A ladder of bounds on the lowest ¹Σ⁺, ³Σ⁺ and ³Π levels of LiH₄⁵⁺ (line, R = 1.5 bohr)

Two electrons move in the continuum around fixed nuclei: H(1), Li, H(2), H(3) and H(4) lie on a line in that order, with spacing R, where R = 1.5. In atomic units Ĥ = h₁ + h₂ + 1/r₁₂, with h = −∇²/2 − 1/r_H(1) − 3/r_Li − 1/r_H(2) − 1/r_H(3) − 1/r_H(4). Energies omit the nuclear repulsion, 2·1/1.5 + 2·3/1.5 + 2·1/3 + 3/3 + 1/4.5 + 3/4.5 + 1/6 ≈ 8.056. The point group is C∞v, of whose rotations about the z axis only multiples of 45° are used to sort the states. In each of the sectors ¹Σ⁺ (totally symmetric), ³Σ⁺ and ³Π (transforming like x), the levels are E₀ ≤ E₁ ≤ …, with each multiplet counted once. Enclose E₀.

Bounds are rounded outwards (lower ones and ρ down, upper ones up). Percentage gaps come from the printed numbers.

The simplest bound unites the centres. With the hydrogen-like g_A = −∇²/2 − 7/r_A, h = (1/7)g_H(1) + (3/7)g_Li + (1/7)g_H(2) + (1/7)g_H(3) + (1/7)g_H(4), so dropping the repulsion and filling each g's shells gives at least −49 for singlets (1s²) and −30.625 for triplets (1s 2s). The states of h below −1.41 are counted by the eigenvalues above 1 of its Birman–Schwinger kernel. Expanding that in 1425 Sturmians, with a bound on the rest, shows that eigenvalue number 19 is at most 0.976, so there are only 18: 8×σ + 4×π + δ. Gaussian orbitals |i⟩ approximate those, and 7×σ + 3×π + δ more allow for correlation. Bounds on their residuals prove h ≥ Σ eᵢ|i⟩⟨i| − 1.41(1 − P), where P projects on all 33. These are the main ones used below, with their radius about the centre of charge, their mean inverse distance from each kind of centre (which shows where they sit) and their e:

orbital | √⟨r²⟩ | ⟨1/r_H(1)⟩ | ⟨1/r_Li⟩ | ⟨1/r_H(2)⟩ | ⟨1/r_H(3)⟩ | ⟨1/r_H(4)⟩ | e
1σ | 1.21 | 0.67 | 2.99 | 0.68 | 0.34 | 0.22 | −6.396
2σ | 1.32 | 0.42 | 0.74 | 1.31 | 0.66 | 0.33 | −3.506
3σ | 2.40 | 1.13 | 0.80 | 0.46 | 0.42 | 0.25 | −2.971
1π | 1.76 | 0.52 | 0.86 | 0.59 | 0.34 | 0.23 | −2.738
4σ | 2.4 | 0.34 | 0.55 | 0.61 | 0.98 | 0.66 | −2.673
5σ | 2.5 | 0.45 | 0.54 | 0.61 | 0.45 | 0.46 | −2.108
2π | 2.3 | 0.38 | 0.48 | 0.56 | 0.49 | 0.32 | −2.017
3π | 3.2 | 0.41 | 0.44 | 0.40 | 0.34 | 0.28 | −1.626
4π | 3.3 | 0.30 | 0.40 | 0.36 | 0.37 | 0.32 | −1.472

¹Σ⁺ has 15·16/2 (σ⊗σ) + 7·8/2 (π⊗π) + 2·3/2 (δ⊗δ) = 151 configurations. ³Σ⁺ has 15·14/2 (σ⊗σ) + 7·6/2 (π⊗π) + 2·1/2 (δ⊗δ) = 127 configurations. ³Π has 15·7 (σ⊗π) + 7·2 (π⊗δ) = 119 configurations. Without repulsion a configuration has its bare energy, the sum of its e. A state with an electron outside P is only known to lie above −6.396 − 1.41 = −7.806, a ceiling on every bound from these orbitals. Bazley's projection restores part of the repulsion: by Cauchy–Schwarz, 1/r₁₂ is at least the operator that is (Q r₁₂ Q)⁻¹ on a set Q of configurations and 0 elsewhere, so that replacement lowers every level.

Alone in Q, a configuration is lifted by 1/⟨r₁₂⟩, which is less than its true ⟨1/r₁₂⟩, while the others stay at their bare energies. The lowest few are:

sector | configuration | bare | ⟨r₁₂⟩ | bare + 1/⟨r₁₂⟩ | ⟨1/r₁₂⟩
¹Σ⁺ | (1σ)² | −6.396 − 6.396 = −12.792 | 0.7317 | −11.43 | 1.87
¹Σ⁺ | 1σ 2σ | −6.396 − 3.506 = −9.902 | 1.738 | −9.33 | 0.756
¹Σ⁺ | 1σ 3σ | −6.396 − 2.971 = −9.367 | 1.790 | −8.81 | 0.790
¹Σ⁺ | 1σ 4σ | −6.396 − 2.673 = −9.069 | 2.897 | −8.72 | 0.520
³Σ⁺ | 1σ 2σ | −6.396 − 3.506 = −9.902 | 1.821 | −9.35 | 0.649
³Σ⁺ | 1σ 3σ | −6.396 − 2.971 = −9.367 | 1.855 | −8.83 | 0.655
³Σ⁺ | 1σ 4σ | −6.396 − 2.673 = −9.069 | 2.917 | −8.73 | 0.438
³Σ⁺ | 1σ 5σ | −6.396 − 2.108 = −8.504 | 2.569 | −8.11 | 0.497
³Π | 1σ 1π | −6.396 − 2.738 = −9.134 | 1.577 | −8.50 | 0.756
³Π | 1σ 2π | −6.396 − 2.017 = −8.413 | 2.561 | −8.02 | 0.466
³Π | 1σ 3π | −6.396 − 1.626 = −8.022 | 2.964 | −7.68 | 0.428
³Π | 1σ 4π | −6.396 − 1.472 = −7.868 | 3.339 | −7.57 | 0.375

With Q made of all configurations of the lowest orbitals (48 s in all), each sector's first two levels are bounded as follows:

orbitals | size of Q in ¹Σ⁺ | E₀ ≥ | E₁ ≥ | size of Q in ³Σ⁺ | E₀ ≥ | E₁ ≥ | size of Q in ³Π | E₀ ≥ | E₁ ≥
1 | 1 | −11.426 | −9.902 | 0 | −9.902 | −9.367 | 0 | −9.134 | −8.413
2 | 3 | −11.416 | −9.367 | 1 | −9.367 | −9.353 | 0 | −9.134 | −8.413
3 | 6 | −11.396 | −9.316 | 3 | −9.348 | −9.069 | 0 | −9.134 | −8.413
5 | 7 | −11.392 | −9.315 | 3 | −9.348 | −9.069 | 3 | −8.498 | −8.413
7 | 16 | −11.364 | −9.300 | 10 | −9.338 | −8.814 | 5 | −8.494 | −8.413
12 | 25 | −11.361 | −9.291 | 16 | −9.331 | −8.807 | 14 | −8.490 | −8.022
18 | 47 | −11.348 | −9.289 | 34 | −9.329 | −8.797 | 36 | −8.473 | −8.003
25 | 84 | −11.318 | −9.271 | 66 | −9.318 | −8.785 | 65 | −8.469 | −7.993
33 | 151 | −11.218 | −9.264 | 127 | −9.313 | −8.773 | 119 | −8.444 | −7.984

For a normalized ψ of K symmetrized correlated Gaussians, λ = ⟨Ĥ⟩ is an upper bound and r = (Ĥ − λ)ψ is the residual. If λ < ρ ≤ E₁, then (Ĥ − E₀)(Ĥ − ρ) ≥ 0, which gives Temple's E₀ ≥ λ − ‖r‖²/(ρ − λ). Even with half its kinetic energy, h is certified to stay above −12.9. So with T the electrons' kinetic energy and any s > 0, Ĥ + c ≥ (T + s)/2 for c = 25.8 + s/2. Dividing the product by Ĥ + c discounts the residual's short wavelengths, and gives the weighted bound E₀ ≥ λ − μ(ρ + c)/(ρ − λ) for a certified μ ≥ 2⟨r|(T + s)⁻¹|r⟩. Both norms are rounded up far enough to cover the rounding of λ.

¹Σ⁺ has ρ = −9.264, s = 5 and c = 28.3:

K | λ | ‖r‖² | μ | Temple's bound | weighted bound | seconds
4 | −11.010 | 23.0 | 0.120 | −24.2 | −12.319 | 0.2
8 | −11.056 | 13.1 | 0.0328 | −18.37 | −11.405 | 0.4
16 | −11.0703 | 8.10 | 0.00863 | −15.56 | −11.1613 | 0.8
32 | −11.0737 | 3.54 | 0.00117 | −13.03 | −11.0861 | 2.2
64 | −11.07418 | 1.43 | 0.000131 | −11.865 | −11.07556 | 5.7
128 | −11.074229 | 0.640 | 1.17×10⁻⁵ | −11.428 | −11.074353 | 18
256 | −11.0742330 | 0.316 | 1.22×10⁻⁶ | −11.249 | −11.0742459 | 63

In the last row ρ − λ = 1.8102330, so the weighted bound subtracts 1.22×10⁻⁶·19.036/1.8102330 ≤ 0.0000129.

³Σ⁺ has ρ = −8.773, s = 5 and c = 28.3:

K | λ | ‖r‖² | μ | Temple's bound | weighted bound | seconds
4 | −9.170 | 17.3 | 0.141 | −52.8 | −16.106 | 0.1
8 | −9.247 | 12.4 | 0.0703 | −35.5 | −12.144 | 0.4
16 | −9.286 | 7.45 | 0.0329 | −23.9 | −10.539 | 0.8
32 | −9.301 | 4.87 | 0.00809 | −18.53 | −9.601 | 1.8
64 | −9.3042 | 2.26 | 0.00119 | −13.56 | −9.3480 | 4.4
128 | −9.30477 | 0.909 | 0.000151 | −11.02 | −9.31032 | 14
256 | −9.304827 | 0.419 | 1.49×10⁻⁵ | −10.093 | −9.305375 | 52

In the last row ρ − λ = 0.531827, so the weighted bound subtracts 1.49×10⁻⁵·19.527/0.531827 ≤ 0.000548.

³Π has ρ = −7.984, s = 10 and c = 30.8 (its Gaussians also reach ³Φ, which Bazley's bound puts above −7.806):

K | λ | ‖r‖² | μ | Temple's bound | weighted bound | seconds
4 | −8.360 | 16.3 | 0.0846 | −51.8 | −13.494 | 0.4
8 | −8.406 | 9.19 | 0.0266 | −30.2 | −9.845 | 0.8
16 | −8.425 | 5.29 | 0.00869 | −20.5 | −8.875 | 1.9
32 | −8.4304 | 2.55 | 0.00194 | −14.15 | −8.5296 | 4.2
64 | −8.4312 | 1.65 | 0.000364 | −12.13 | −8.4498 | 11
128 | −8.43139 | 0.659 | 6.90×10⁻⁵ | −9.91 | −8.43491 | 33
256 | −8.43141 | 0.287 | 2.16×10⁻⁵ | −9.073 | −8.43252 | 110

In the last row ρ − λ = 0.44741, so the weighted bound subtracts 2.16×10⁻⁵·22.816/0.44741 ≤ 0.00111.

Here are the lower bounds together. In brackets is each one's gap to the best upper bound, relative to the ionization energy (the ion's ground energy, from a separate trial function, less this level's upper bound: −6.393 + 11.074 = 4.681 for ¹Σ⁺, −6.393 + 9.304 = 2.911 for ³Σ⁺, −6.393 + 8.431 = 2.038 for ³Π).

method | ¹Σ⁺ | ³Σ⁺ | ³Π
united centres | −49 (810%) | −30.625 (732%) | −30.625 (1089%)
bare | −12.792 (37%) | −9.902 (21%) | −9.134 (34%)
Bazley, one configuration | −11.426 (7.5%) | −9.367 (2.1%) | −8.500 (3.4%)
Bazley, 33 orbitals | −11.218 (3.1%) | −9.313 (0.28%) | −8.444 (0.62%)
Temple | −11.249 (3.7%) | −10.093 (27%) | −9.073 (31%)
weighted | −11.0742459 (0.00028%) | −9.305375 (0.019%) | −8.43252 (0.054%)
E₀ ∈ | [−11.0742459, −11.0742330] | [−9.305375, −9.304827] | [−8.43252, −8.43141]

³Σ⁺ − ¹Σ⁺ is in [1.7688580, 1.7694189], and the first row whose bound on ³Σ⁺ proves that order is "bare". ³Π − ¹Σ⁺ is in [2.6417130, 2.6428359], and the first row whose bound on ³Π proves that order is "bare". Adding at least 8.055 for the centres puts ¹Σ⁺ above −3.020, at least 4.202 above separated ground-state Li⁺ + H⁺ + H⁺ + H⁺ + H⁺ (at most −(3 − 5/16)² ≤ −7.222, by a screened 1s² trial function). Adding at least 8.055 for the centres puts ³Σ⁺ above −1.251, at least 3.749 above separated ground-state Li²⁺ + H + H⁺ + H⁺ + H⁺ (−9/2 − 1/2 = −5). The lowest triplet is ³Σ⁺, as the same methods give ³Π ≥ −8.43252 and at least −7.806 in every other sector. The last trial functions have these means, which are not bounds (Σ runs over the electrons, and equivalent centres are averaged):

state | kinetic energy | r₁₂ | 1/r₁₂ | Σ1/r_H(1) | Σ1/r_Li | Σ1/r_H(2) | Σ1/r_H(3) | Σ1/r_H(4)
¹Σ⁺ | 7.247 | 0.869 | 1.557 | 1.331 | 5.351 | 1.372 | 0.675 | 0.448
³Σ⁺ | 5.583 | 2.19 | 0.538 | 1.009 | 3.574 | 1.882 | 1.181 | 0.630
³Π | 5.451 | 1.87 | 0.638 | 1.123 | 3.659 | 1.255 | 0.700 | 0.466